A particle in a floor plan of 15 rectangles

· A · · · ·
· B C · · ·
D E F G · ·
H I J K L M
N O · · · ·

The columns are 1, 2, 2, 4, 3 and 1 wide, and the rows, from the top, 4, 1, 2, 3 and 2 high. Bound the lowest eigenvalue λ of the continuum −∇² in the lettered region, with ψ = 0 on its walls. How is the kinetic energy shared between the directions?

Bounds, including the ranges in percent, are rounded outwards (lower ones down, upper ones up). Gaps and those ranges come from the printed bounds.

Enlarging the region lowers λ, so the enclosing 13×12 box gives λ ≥ π²(1/169 + 1/144) ≥ 0.1269. Rounding it into a disc of the same area 75 also lowers it (Faber–Krahn), so λ ≥ 2.4048²π/75 ≥ 0.2422. Along a wall-to-wall chord of length ℓ, the kinetic energy is at least π²/ℓ² per unit probability. Summed over the axis-parallel chords through a point, 1/ℓ² is 1/169 + 1/144 = 313/24336 in I; 1/144 + 1/81 = 25/1296 in E; 1/169 + 1/49 = 218/8281 in H; 1/81 + 1/49 = 130/3969 in D; 1/169 + 1/36 = 205/6084 in J; 1/81 + 1/36 = 13/324 in F; and no less in A, B, C, G, K, L, M, N and O. So λ ≥ 313π²/24336 ≥ 0.1269.

The inscribed 9×5 rectangle DEFGHIJK gives λ ≤ 106π²/2025 ≤ 0.5167. A better trial state mixes the normalized ground states of four rectangles, each extended by zero: u₁ on DEFGHIJK (9×5, level 0.5167), u₂ on BCEFIJ (4×6, level 0.8911), u₃ on HIJKLM (13×3, level 1.156) and u₄ on DEHINO (3×7, level 1.299). Where they overlap, (∫uᵢuⱼ, ∫∇uᵢ·∇uⱼ) is (0.667, 0.265) for u₁u₂; (0.613, 0.279) for u₁u₃; (0.307, 0.0995) for u₁u₄; (0.274, 0.0915) for u₂u₃; (0.346, −0.0551) for u₂u₄; (0.171, 0.0445) for u₃u₄. These are rounded to the safe side, and ψ = 10u₁ + 2u₂ + u₃ + u₄ has ∫ψ² ≥ 153.902 and ∫|∇ψ|² ≤ 76.094, so λ ≤ 0.4945.

Hersch's method gives each shared edge its own number p, and adds p∫ψ² over that edge to the energy on one side and −p∫ψ² on the other, which changes nothing in total. Each rectangle then separates into intervals with these Robin coefficients at their ends (∞ at walls), and λ is at least the lowest rectangle's level. The table gives each interval's two coefficients and its ground state, with rounded constants and coordinates measured within the rectangle, and adds up the exact levels, each rounded down.

rectangle | x ends: ground state | y ends: ground state | level ≥
A | (∞, ∞): sin(πx/2) | (−1.43, ∞): sinh(1.43(4−y)) | 2.467 − 2.045 = 0.422
B | (∞, 0.1): sin(0.844x) | (−0.74, 1.43): sinh(0.548(1−y) + 0.40) | 0.712 − 0.301 = 0.411
C | (−0.1, ∞): sin(0.716(2−x)) | (−1.03, ∞): sinh(0.301(1−y)) | 0.512 − 0.091 = 0.421
D | (∞, −1.08): sinh(0.494x) | (0.04, ∞): sin(0.810(2−y)) | −0.244 + 0.656 = 0.412
E | (1.08, −0.12): sin(0.457x + 0.40) | (−0.05, 0.74): sin(0.455(2−y) + 0.55) | 0.208 + 0.207 = 0.415
F | (0.12, 0.27): cos(0.423x − 0.28) | (−0.08, 1.03): sin(0.484(2−y) + 0.44) | 0.178 + 0.234 = 0.412
G | (−0.27, ∞): sinh(0.123(4−x)) | (−0.17, ∞): sin(0.659(2−y)) | −0.016 + 0.434 = 0.418
H | (∞, −0.88): sin(0.593x) | (0.43, −0.04): sin(0.283y + 0.58) | 0.351 + 0.079 = 0.430
I | (0.88, −0.05): sin(0.483x + 0.50) | (0.96, 0.05): sin(0.424y + 0.42) | 0.233 + 0.179 = 0.412
J | (0.05, 0.13): cos(0.293x − 0.17) | (∞, 0.08): sin(0.570y) | 0.085 + 0.324 = 0.409
K | (−0.13, 0.83): sin(0.185(4−x) + 0.22) | (∞, 0.17): sin(0.614y) | 0.034 + 0.376 = 0.410
L | (−0.83, 1.21): sinh(0.828(3−x) + 0.84) | (∞, ∞): sin(πy/3) | −0.686 + 1.096 = 0.410
M | (−1.21, ∞): sinh(0.811(1−x)) | (∞, ∞): sin(πy/3) | −0.658 + 1.096 = 0.438
N | (∞, −0.89): sin(0.568x) | (∞, −0.43): sin(0.320y) | 0.322 + 0.102 = 0.424
O | (0.89, ∞): sin(1.12(2−x)) | (∞, −0.96): sinh(0.911y) | 1.256 − 0.831 = 0.425

Hence λ ≥ 0.409, set by J. Subdividing tightens this. Each row below uses the optimal p on its grid for the lower bound, and Rayleigh–Ritz with piecewise biquadratic functions for the upper one. Graded parts grow as 1:3:5:… from both ends.

parts per side | numbers p | functions | lower | upper | gap/upper | time
1 | 19 | 39 | 0.413 | 0.444 | 7.0% | 8 ms
2 equal | 98 | 197 | 0.423 | 0.439 | 3.6% | 20 ms
4 equal | 436 | 873 | 0.4299 | 0.4372 | 1.7% | 40 ms
8 equal | 1832 | 3665 | 0.4333 | 0.4367 | 0.78% | 0.2 s
8 graded | 1832 | 3665 | 0.4347 | 0.4364 | 0.39% | 0.2 s
16 graded | 7504 | 15009 | 0.43583 | 0.43630 | 0.11% | 1.0 s

The certificate's 0.409 closes 86% of the gap between Faber–Krahn's 0.2422 and the upper bound 0.43630.

Let T be the ground state's kinetic energy along the x axis. Multiplying that term by t is the same as dividing lengths along the axis by √t, and the new level is at most 0.43630 + (t − 1)T.

t | lower | upper | hence
0.25 | 0.27711 | 0.27788 | T ≤ 0.213
0.64 | 0.37867 | 0.37943 | T ≤ 0.161
0.81 | 0.40738 | 0.40815 | T ≤ 0.153
1.21 | 0.46379 | 0.46460 | T ≥ 0.130
1.44 | 0.49257 | 0.49343 | T ≥ 0.127
4 | 0.7565 | 0.7580 | T ≥ 0.106

With 0.43583 ≤ λ ≤ 0.43630, T is 29% to 36% of λ along x (the best trial state has 32.2%).